Error bounds on the C2–C6 π bond order in [4]radialene

[4]Radialene, C₈H₈, is the planar ring C(CH₂)–C(CH₂)–C(CH₂)–C(CH₂), numbered 1 to 4 in that order, with C5 on C1, C6 on C2, C7 on C3 and C8 on C4. The ring atoms lie on a circle in the yz plane, with z pointing from its centre to C1 and numbers increasing from +z towards +y, and outside bonds are radial (120° angles within substituents). Its bonds, and their symmetric copies, are C1–C2 = 1.50, C1–C5 = 1.34 and C–H = 1.09 Å. Ĥ is the Coulomb Hamiltonian of 8 π electrons (48 more are frozen) in 8 orbitals: π₁² π₂² π₃² π₄² of Hartree–Fock (RHF) in cc-pVDZ, and the 4 virtual π combinations closest to the STO-3G space. Its rounded integrals define a finite-basis problem, not the continuum one. Energies are in mEh, with totals counted from E(RHF) = −307.511 Eh. The Fock levels are π₁ −514, π₂ −371, π₃ −371, π₄ −297, π₅ 155, π₆ 293, π₇ 293 and π₈ 483. Percentages are uncertified weights of vectors in excitations i → a of the RHF determinant (only the largest are listed).

ψ is the lowest of 492 ¹Ag states (in D₂h), and A is the C2–C6 π bond order, ½(u†v + v†u) summed over spin, for their atomic p_x orbitals u and v, averaged over its D₂h images. Operators are projected on these states. Atomic orbitals are the valence STO-3G functions, projected on the active orbitals and Löwdin-orthogonalized. Enclose ⟨A⟩ in ψ from the means E, a and standard deviations σ, Δ of Ĥ, A in trial states φ: Ritz vectors in the Hartree–Fock determinant's Krylov spaces. A sharp floor under the second level may be used. Bounds are rounded outwards. Widths are taken from the printed bounds; other table entries, intermediate steps and diagnostics use unrounded values.

As an exception, ratios quoted in the text come from the printed numbers. Bounds on sin θ are rounded up, and the worst-case cos θ down.

The one-electron matrix of A has the rounded eigenvalues −0.25 (×2), 0 (×4), 0.25 (×2). Filling the unrounded ones from either end with 4 pairs gives A₋ = −1 ≤ A ≤ A₊ = 1. Shell by shell, RHF gives 2×0.1062 (π₁) + 2×0.2497 (π₂) + 2×0.1088 (π₄) ≈ 0.929. The determinant's Δ² = 2×0.0660² (π₁ → π₅) + 2×0.0615² (π₄ → π₈) + 2×0.0129² (π₂ → π₆) + … ≈ 0.129², and its σ² = 277² is 7.3% π₃² → π₇², 7.3% π₂² → π₆² and 6.8% π₂ π₄ → π₅ π₆. The second ¹Ag level (34% π₄² → π₅²), rounded down, is β = 230. A verified Cholesky factorization of Ĥ − β plus a rank-one term proves that only ψ lies below it (this step needs the whole matrix, and is not timed below).

Write ψ = φ cos θ + χ sin θ, with χ ⊥ φ. Any admixture of levels above β adds to the spread of φ's energy, so (Temple, Eckart) tan θ ≤ σ/(β − E), which for Krylov 2 is 130.2/(230 + 87.4): at worst, sin θ = 0.380 and cos θ = 0.9249. If B ⪰ 0 has mean b in φ, Cauchy–Schwarz gives ⟨B⟩ ≥ ⟨ψ|B|φ⟩²/b ≥ (b cos θ − Δ sin θ)²/b for a positive bracket (Weinhold). Here a = 0.887 and Δ = 0.2344. For B = A + 1 the bracket is 1.887×0.9249 − 0.2344×0.380 = 1.656, so ⟨A⟩ ≥ −1 + 1.656²/1.887 ≈ 0.45. For B = 1 − A the bracket is 0.113×0.9249 − 0.2344×0.380 = 0.015, which adds next to nothing to A₊.

The same steps for each trial state, with the milliseconds taken to find it, give:
φ | dimension | ms | E | σ | a | Δ | sin θ ≤ | lower | upper
RHF | 1 | <0.1 | 0.0 | 277 | 0.929 | 0.129 | 0.770 | −0.34 | A₊
Krylov 2 | 2 | 0.4 | −87.4 | 130 | 0.887 | 0.234 | 0.380 | 0.45 | A₊
Krylov 4 | 4 | 0.7 | −102.6 | 29.1 | 0.868 | 0.277 | 0.0873 | 0.80 | 0.92
Krylov 6 | 6 | 1 | −103.3 | 8.40 | 0.869 | 0.277 | 0.0253 | 0.853 | 0.883
Krylov 8 | 8 | 1 | −103.3 | 3.18 | 0.868 | 0.277 | 0.00955 | 0.862 | 0.873
Krylov 12 | 12 | 2 | −103.3 | 0.209 | 0.86688 | 0.277 | 0.000629 | 0.86653 | 0.86724
Krylov 16 | 16 | 2 | −103.3 | 0.00775 | 0.866879 | 0.277 | 2.33×10⁻⁵ | 0.866866 | 0.866893

The RHF value, 0.9293433, is first excluded by Krylov 4, and Krylov 16 proves that correlation in this space lowers ⟨A⟩ by 0.062450 to 0.062478. The width at Krylov 16 is 0.043% of 0.0624, the distance from RHF's 0.9293 to the uncertified true 0.8669.

Diagonalization (uncertified) gives E₀ = −103.34 and ⟨A⟩ = 0.8668799, and locates the slack. For some of the trial states, the table compares the bound on sin θ that an exact E₀ would allow with the true value, and then shows what the error χ is made of and how much it changes ⟨A⟩:
φ | E − E₀ | Eckart's √((E − E₀)/(β − E₀)) | true sin θ | χ | unsigned cosine of χ and (A − a)φ | linear term, sin 2θ ⟨χ, Aφ⟩ | ⟨A⟩ − a
Krylov 2 | 16 | 0.22 | 0.14 | 62% doubles | 0.13 | −0.0085 | −0.020
Krylov 4 | 0.73 | 0.047 | 0.034 | 81% doubles | 0.052 | −0.00099 | −0.0016
Krylov 6 | 0.083 | 0.016 | 0.014 | 76% doubles | 0.22 | −0.0016 | −0.0017
Krylov 8 | 0.0091 | 0.0053 | 0.0040 | 45% doubles | 0.34 | −0.00075 | −0.00076
Krylov 12 | 3.0×10⁻⁵ | 0.00030 | 0.00018 | 39% doubles | 0.028 | −2.7×10⁻⁶ | −2.8×10⁻⁶

At Krylov 4, the bound on sin θ is 2.6 times the truth: it allows for an error only 333 above E₀, while the root-mean-square excitation is 850.

With Krylov 16's sin θ ≤ 2.33×10⁻⁵, other observables are bounded too:
observable | range | RHF | a | Δ | lower | upper
C3–C7 spin correlation, the scalar product of the π spins on the two atoms, averaged over its D₂h images | [−0.75, 0.25] | −0.3239 | −0.449008 | 0.262 | −0.449021 | −0.448996
quadrupole moment Θ_xx, ½Σq(3x² − r²) over all charges q, about the centre of nuclear charge (in ea₀²) | [−37, 28.4] | −8.752 | −8.38259 | 8.31 | −8.38298 | −8.38220